The one-dimensional exponential model of [He–He–H]⁺

Four electrons on a continuous line repel by w(r) = exp(−r/3), in atomic units. Fixed nuclei of charges 2, 2 and 1 at x = −3, 0 and 3 attract each with v(x) = −2 exp(−|x + 3|/3) − 2 exp(−|x|/3) − exp(−|x − 3|/3). E is the lowest singlet, and E′ the second singlet. Nuclear repulsion is not included.

Bounds, including those on v, orbital energies and Onsager's cost, are rounded outwards (lower ones down, upper ones up). Gaps and the percentage recovered come from the printed numbers.

Cutting the line at ±13 with Neumann conditions can only lower E, and v ≥ −0.103 outside. With one, two, three or four electrons out there, their repulsion dropped and the rest bounded as below, the energy is at least −6.075 − 0.103 = −6.178, −4.697 − 2 × 0.103 = −4.903, −2.657 − 3 × 0.103 = −2.966 or −4 × 0.103 = −0.412. So a lower bound for |x| < 13 holds on the whole line, up to −6.178.

At the nuclei, v(−3) = −2 − 2 exp(−1) − exp(−2) = −2.871, v(0) = −2 exp(−1) − 2 − exp(−1) = −3.104 and v(3) = −2 exp(−2) − 2 exp(−1) − 1 = −2.006. Inside the cuts, orbitals 1 to 6 have energies of at least −2.657, −2.312, −1.874, −1.535, −1.186, −0.892. Dropping w gives E ≥ −2 × 2.657 − 2 × 2.312 = −9.938.

Onsager: w is positive definite, so the four electrons with countercharges 1.4, 1.5 and 0.7 at −3, 0 and 3 have energy ≥ 0, self-terms included. In place of their repulsion, v becomes −0.6 exp(−|x + 3|/3) − 0.5 exp(−|x|/3) − 0.3 exp(−|x − 3|/3), at a cost of ½(4 + 1.4² + 1.5² + 0.7²)w(0) + 3.15w(3) + 0.98w(6) ≤ 5.642. The new levels inside the cuts give E ≥ −2 × 0.686 − 2 × 0.500 − 5.642 = −8.014, recovering 65% of w's effect (about 2.94).

A preliminary trial state gives E ≤ −6.99. Bazley's inequality w ≥ P[P(w + c)⁻¹P]⁻¹P − c holds for any projection P and shift c > 0. If P keeps the orbital products with energy under the cutoff −6.99 + 6c, all others stay at or above −6.99, and a finite matrix gives the bound. Projected singly, the pairs in the orbitals (1,1,2,2), even or odd under exchange, would trade means for harmonic means:
pair | number | ⟨w⟩ | 1/⟨1/(w + 0.1)⟩ − 0.1
(1,1) even | 1 | 0.677 | 0.618
(1,2) odd | 3 | 0.562 − 0.120 ≈ 0.442 | 0.400
(1,2) even | 1 | 0.562 + 0.120 ≈ 0.682 | 0.621
(2,2) even | 1 | 0.569 | 0.458
First order is about −9.938 + 0.677 + 3 × 0.442 + 0.682 + 0.569 ≈ −6.684. The cutoff −6.39 keeps 184 singlets and gives −7.000. The best trial state's main configurations in the first eight orbitals have these uncertified weights.
orbitals | energy | in that matrix's lowest state | in the best trial state
(1,1,2,2) | −2 × 2.657 − 2 × 2.312 = −9.938 | 0.5537 | 0.5508
(1,1,2,4) | −2 × 2.657 − 2.312 − 1.535 = −9.161 | 0.1821 | 0.1832
(1,2,2,3) | −2.657 − 2 × 2.312 − 1.874 = −9.155 | 0.1465 | 0.1459
(1,1,2,3) | −2 × 2.657 − 2.312 − 1.874 = −9.500 | 0.0545 | 0.0553
(1,1,3,3) | −2 × 2.657 − 2 × 1.874 = −9.062 | 0.0159 | 0.0161
(1,2,3,4) | −2.657 − 2.312 − 1.874 − 1.535 = −8.378 | 0.0106 | 0.0107
(1,1,2,6) | −2 × 2.657 − 2.312 − 0.892 = −8.518 | 0.0084 | 0.0085
all others | – | 0.0283 | 0.0295

Rayleigh–Ritz with walls at ±13 gives upper bounds, and gaps are relative to w's effect, 2.94.
c | cutoff | Neumann states | lower | upper | gap | time
0.1 | −6.39 | 184 | −6.9994 | −6.9946 | 0.16% | 0.19 s
0.3 | −5.19 | 599 | −6.9973 | −6.9951 | 0.075% | 0.63 s
0.5 | −3.99 | 1584 | −6.9965 | −6.9952 | 0.044% | 2.9 s
So −6.9965 ≤ E ≤ −6.9952. The trial state has ⟨Σw⟩ ≈ 2.57 and largest natural occupations 1.983, 1.909, 0.090, 0.015, with 1.745, 1.574 and 0.681 electrons nearest to x = −3, 0 and 3.

The same method encloses the other state.
state | bound without w (inside the cuts) | main orbitals and weight | lower | upper | minus E
second singlet | −9.500 | (1,1,2,3), 35% | −6.7198 | −6.7175 | [0.2754, 0.2790]

Moving the three nuclei gives:
spacings | nuclear repulsion | that plus E | E′ − E
2, 2 | 6w(2) + 2w(4) = 3.6077 | [−4.3873, −4.3846] | [0.4350, 0.4403]
2.5, 2.5 | 6w(2.5) + 2w(5) = 2.9853 | [−4.4868, −4.4844] | [0.3571, 0.3619]
3, 3 | 6w(3) + 2w(6) = 2.47795 | [−4.5186, −4.5172] | [0.2754, 0.2790]
3.5, 3.5 | 6w(3.5) + 2w(7) = 2.0624 | [−4.5185, −4.5155] | [0.2059, 0.2119]
4.5, 4.5 | 6w(4.5) + 2w(9) = 1.4384 | [−4.4784, −4.4753] | [0.1187, 0.1247]
So along this path the total has a local minimum between (2.5, 2.5) and (4.5, 4.5).